Casimir bounds for a Heisenberg magnet in a field on a triangle with a tail

Site i has spin sᵢ and spin vector Sᵢ (ħ = 1). Enclose the lowest eigenvalue E₀ of
  H = S₁·S₂ + S₁·S₃ + 2S₂·S₃ + 2S₃·S₄ − Σᵢ Sᵢᶻ, with all spins 1/2

Bounds are rounded outwards (lower ones down, upper ones up). Percentages come from the rounded numbers as printed.

Giving each term its own lowest eigenvalue, E₀ ≥ −13/2. Larger blocks can do better, and the addition of angular momenta solves some of them.

If the spins of two groups of sites add up to p ≥ q, the scalar product of their spin vectors is at least −q(p + 1). Two groups of sites whose spins add up to p and q have, at total spin S, a scalar product of at least [S(S+1) − p(p+1) − q(q+1)]/2. When a block's field μ equals one of its allowed values of S, S(S+1)/2 − μS is least there. Allowing single bonds to take shares of the field, write H as the sum of the left sides in
  S₁·S₂ − (S₁ + S₂)ᶻ ≥ (2 − 2·(3/4))/2 − 1 = −3/4
  S₁·S₃ ≥ −(1/2)·(3/2) = −3/4
  2S₂·S₃ ≥ −2·(1/2)·(3/2) = −3/2
  S₃·S₄ ≥ −3/4
  S₃·S₄ − (S₃ + S₄)ᶻ ≥ −3/4
The shared terms add up: 1 + 1 = 2 for S₃·S₄. So E₀ ≥ −9/2 = −4.5.

Allowing stars (a site with some of its neighbours), write H as the sum of the left sides in
  (4/7)[S₁·S₂ − (S₁ + S₂)ᶻ] ≥ (4/7)[(2 − 2·(3/4))/2 − 1] = −3/7
  (1/7)[S₃·S₄ − (S₃ + S₄)ᶻ] ≥ (1/7)[(2 − 2·(3/4))/2 − 1] = −3/28
  (3/7)S₂·(S₁ + S₃) ≥ −(3/7)·(1/2)·2 = −3/7
  (2/7)[S₃·(S₁ + S₄) − (3/2)(S₁ + S₃ + S₄)ᶻ] ≥ (2/7)[(15/4 − 3/4 − 2)/2 − 9/4] = −1/2
  (4/7)S₃·(S₂ + S₄) ≥ −(4/7)·(1/2)·2 = −4/7
  (2/7)[S₃·(S₂ + S₄) − (3/2)(S₂ + S₃ + S₄)ᶻ] ≥ −1/2
  (5/7)S₃·(S₁ + S₂ + S₄) ≥ −(5/7)·(1/2)·(5/2) = −25/28
Here 4/7 + 3/7 = 1 for S₁·S₂; −4/7 − (2/7)·(3/2) = −1 for S₁ᶻ, S₂ᶻ; 1/7 + 2/7 + 4/7 + 2/7 + 5/7 = 2 for S₃·S₄; −1/7 − (2/7)·(3/2) − (2/7)·(3/2) = −1 for S₃ᶻ, S₄ᶻ; 3/7 + 4/7 + 2/7 + 5/7 = 2 for S₂·S₃; 2/7 + 5/7 = 1 for S₁·S₃. So E₀ ≥ −24/7 ≥ −3.4286.

Over all pairs of a group with total spin S, Σ Sᵢ·Sⱼ = [S(S+1) − Σ sᵢ(sᵢ+1)]/2. Allowing fully connected groups, write H as the sum of the left sides in
  (4/7)[S₁·S₂ − (S₁ + S₂)ᶻ] ≥ −3/7
  (1/7)[S₃·S₄ − (S₃ + S₄)ᶻ] ≥ −3/28
  (2/7)[S₃·(S₁ + S₄) − (3/2)(S₁ + S₃ + S₄)ᶻ] ≥ −1/2
  S₃·(S₂ + S₄) ≥ −(1/2)·2 = −1
  (2/7)[S₃·(S₂ + S₄) − (3/2)(S₂ + S₃ + S₄)ᶻ] ≥ −1/2
  (2/7)S₃·(S₁ + S₂ + S₄) ≥ −(2/7)·(1/2)·(5/2) = −5/14
  (3/7)[S₁·S₂ + S₁·S₃ + S₂·S₃] ≥ (3/7)(3/4 − 3·(3/4))/2 = −9/28
Here 4/7 + 3/7 = 1 for S₁·S₂; −4/7 − (2/7)·(3/2) = −1 for S₁ᶻ, S₂ᶻ; 1/7 + 2/7 + 1 + 2/7 + 2/7 = 2 for S₃·S₄; −1/7 − (2/7)·(3/2) − (2/7)·(3/2) = −1 for S₃ᶻ, S₄ᶻ; 2/7 + 2/7 + 3/7 = 1 for S₁·S₃; 1 + 2/7 + 2/7 + 3/7 = 2 for S₂·S₃. So E₀ ≥ −45/14 ≥ −3.2143.

For an upper bound, take the state with
  S₃ and S₂ + S₄ (spin 1) coupled to spin 1/2 up, with scalar product −1 and ⟨S₂ᶻ⟩ = ⟨S₄ᶻ⟩ = 1/3, ⟨S₃ᶻ⟩ = −1/6
  S₁ᶻ = 1/2
In a group of sites at its largest spin p, Sᵢ acts as sᵢ/p times the group's spin, and an inner bond gives sᵢsⱼ. The moments follow from a rule: if spins p and q are coupled to total spin S with Sᶻ = S, the first has the mean z component [S(S+1) + p(p+1) − q(q+1)]/(2S + 2). A bond between separate factors of the state gives ⟨Sᵢᶻ⟩⟨Sⱼᶻ⟩. This gives ⟨H⟩ = (1/2)·(1/3) + (1/2)·(−1/6) + 2·(−1/2) + 2·(−1/2) − 1 = −35/12 ≤ −2.9166.

Hence −3.2143 ≤ E₀ ≤ −2.9166, a gap of 10% of the trial energy's depth below the spectrum's mean (at 0). Numerically (uncertified) E₀ ≈ −2.9476, so the lower bound has 90% of the slack.